Temple's inequality by Wick ordering in two dimensions

(a) A particle in two dimensions has H = −∇² + V with V = x⁴/4 + y⁴/5 − xy²/2 + y² (ħ²/2m = 1). E₀ is its lowest energy. Enclose E₀ from the mean and variance of H in a Gaussian.
(b) As in (a), with V = x⁴/4 + y⁴/5 − xy²/2 + x² + y².
(c) As in (a), with V = x⁴/4 + y⁴/5 − xy²/2 + 4x² + y².

Bounds are rounded outwards (lower ones down, upper ones up), and energy variances are rounded up. Gaps and percentages come from the rounded numbers as printed.

(a) The ground state is unchanged by every reversal of coordinates that keeps V; let E₁ be the next such level. With V₀ = x² + 4y²/9,
  V − V₀ = (1/4)(x² − y²/2 − 2)² + (11/80)(y² − 70/99)² + (1/4)(xy − y)² − 3809/3564
V₀'s first such excited state is the one that grows as x times its Gaussian, at 1 + 2/3 + 2 = 11/3, so E₁ ≥ 11/3 − 3809/3564 > 5/2 = ρ. If E₁ ≥ ρ, then (H − E₀)(H − ρ) ≥ 0, so a state of mean energy η < ρ and variance σ² gives Temple's bounds η − σ²/(ρ − η) ≤ E₀ ≤ η.

If a Gaussian φ² gives x the variance α, the Wick powers :x²: = x² − α, :x³: = x³ − 3αx and :x⁴: = x⁴ − 6αx² + 3α² are orthogonal, with ⟨(:xⁿ:)²⟩ = n!αⁿ. Mixed powers are their products. In them, the constant term of Hφ/φ is η and the rest gives σ².

Take φ = e^(−x²/2 − y²/2), with variances (1/2, 1/2). Then
  Hφ/φ = x⁴/4 + y⁴/5 − xy²/2 − x² + 2
    = (1/4):x⁴: + (1/5):y⁴: − (1/2):xy²: − (1/4):x²: + (3/5):y²: − (1/4):x: + 147/80
  σ² = (1/4)²(3/2) + (1/5)²(3/2) + (1/2)²(1/4) + (1/4)²(1/2) + (3/5)²(1/2) + (1/4)²(1/2) ≤ 0.459
with 39% of that from :y²:. So η = 147/80 and E₀ ≥ 147/80 − 0.459/(5/2 − 147/80) = 24267/21200 > 1.144.

Take φ = e^(−x²/2 − 2y²/3), with variances (1/2, 3/8). Then
  Hφ/φ = x⁴/4 + y⁴/5 − xy²/2 − x² − 7y²/9 + 7/3
    = (1/4):x⁴: + (1/5):y⁴: − (1/2):xy²: − (1/4):x²: − (59/180):y²: − (3/16):x: + 1741/960
  σ² = (1/4)²(3/2) + (1/5)²(243/512) + (1/2)²(9/64) + (1/4)²(1/2) + (59/180)²(9/32) + (3/16)²(1/2) ≤ 0.227
with 41% of that from :x⁴:. So η = 1741/960 and E₀ ≥ 1741/960 − 0.227/(5/2 − 1741/960) > 1.482.

So 1.482 ≤ E₀ ≤ 1.814, a gap of 19% of the zero-point energy. Numerically (uncertified) E₀ ≈ 1.7649. On the same scale the lower bounds 1.144 and 1.482 miss it by 35% and 16%, and the upper bounds 1.838 and 1.814 by 4.1% and 2.8%.

(b) With V₀ = 16x²/9 + 4y²/9,
  V − V₀ = (1/4)(x² − y²/2 − 14/9)² + (11/80)(y² − 20/33)² + (1/4)(xy − y)² + y²/12 − 584/891
V₀'s first such excited state is the one that grows as x times its Gaussian, at 4/3 + 2/3 + 8/3 = 14/3, so E₁ ≥ 14/3 − 584/891 > 4 = ρ.

Take φ = e^(−3x²/4 − 3y²/4), with variances (1/3, 1/3). Then
  Hφ/φ = x⁴/4 + y⁴/5 − xy²/2 − 5x²/4 − 5y²/4 + 3
    = (1/4):x⁴: + (1/5):y⁴: − (1/2):xy²: − (3/4):x²: − (17/20):y²: − (1/6):x: + 139/60
  σ² = (1/4)²(8/27) + (1/5)²(8/27) + (1/2)²(2/27) + (3/4)²(2/9) + (17/20)²(2/9) + (1/6)²(1/3) ≤ 0.344
with 47% of that from :y²:. So η = 139/60 and E₀ ≥ 139/60 − 0.344/(4 − 139/60) = 64003/30300 > 2.112.

Take φ = e^(−5x²/8 − 5y²/8), with variances (2/5, 2/5). Then
  Hφ/φ = x⁴/4 + y⁴/5 − xy²/2 − 9x²/16 − 9y²/16 + 5/2
    = (1/4):x⁴: + (1/5):y⁴: − (1/2):xy²: + (3/80):x²: − (33/400):y²: − (1/5):x: + 1133/500
  σ² = (1/4)²(384/625) + (1/5)²(384/625) + (1/2)²(16/125) + (3/80)²(8/25) + (33/400)²(8/25) + (1/5)²(2/5) ≤ 0.114
with 34% of that from :x⁴:. So η = 1133/500 and E₀ ≥ 1133/500 − 0.114/(4 − 1133/500) > 2.200.

So 2.200 ≤ E₀ ≤ 2.266, a gap of 2.9% of the zero-point energy. Numerically (uncertified) E₀ ≈ 2.2490. On the same scale the lower bounds 2.112 and 2.200 miss it by 6.1% and 2.2%, and the upper bounds 2.317 and 2.266 by 3.0% and 0.76%.

(c) With V₀ = 4x² + y²,
  V − V₀ = (1/4)(x² − 1)² + (1/5)(y² − 5x/4)² + 3x²/16 − 1/4
V₀'s first such excited state is the one that grows as x times its Gaussian, at 2 + 1 + 4 = 7, so E₁ ≥ 7 − 1/4 = 27/4 = ρ.

Take φ = e^(−x² − y²/2), with variances (1/4, 1/2). Then
  Hφ/φ = x⁴/4 + y⁴/5 − xy²/2 + 3
    = (1/4):x⁴: + (1/5):y⁴: − (1/2):xy²: + (3/8):x²: + (3/5):y²: − (1/4):x: + 1023/320
  σ² = (1/4)²(3/32) + (1/5)²(3/2) + (1/2)²(1/8) + (3/8)²(1/8) + (3/5)²(1/2) + (1/4)²(1/4) ≤ 0.311
with 58% of that from :y²:. So η = 1023/320 and E₀ ≥ 1023/320 − 0.311/(27/4 − 1023/320) > 3.1093.

Take φ = e^(−25x²/24 − 5y²/8), with variances (6/25, 2/5). Then
  Hφ/φ = x⁴/4 + y⁴/5 − xy²/2 − 49x²/144 − 9y²/16 + 10/3
    = (1/4):x⁴: + (1/5):y⁴: − (1/2):xy²: + (71/3600):x²: − (33/400):y²: − (1/5):x: + 5936/1875
  σ² = (1/4)²(31104/390625) + (1/5)²(384/625) + (1/2)²(48/625) + (71/3600)²(72/625) + (33/400)²(8/25) + (1/5)²(6/25) ≤ 0.0606
with 41% of that from :y⁴:. So η = 5936/1875 and E₀ ≥ 5936/1875 − 0.0606/(27/4 − 5936/1875) > 3.1489.

So 3.1489 ≤ E₀ ≤ 3.1659, a gap of 0.54% of the zero-point energy. Numerically (uncertified) E₀ ≈ 3.15835. On the same scale the lower bounds 3.1093 and 3.1489 miss it by 1.6% and 0.30%, and the upper bounds 3.1969 and 3.1659 by 1.2% and 0.24%.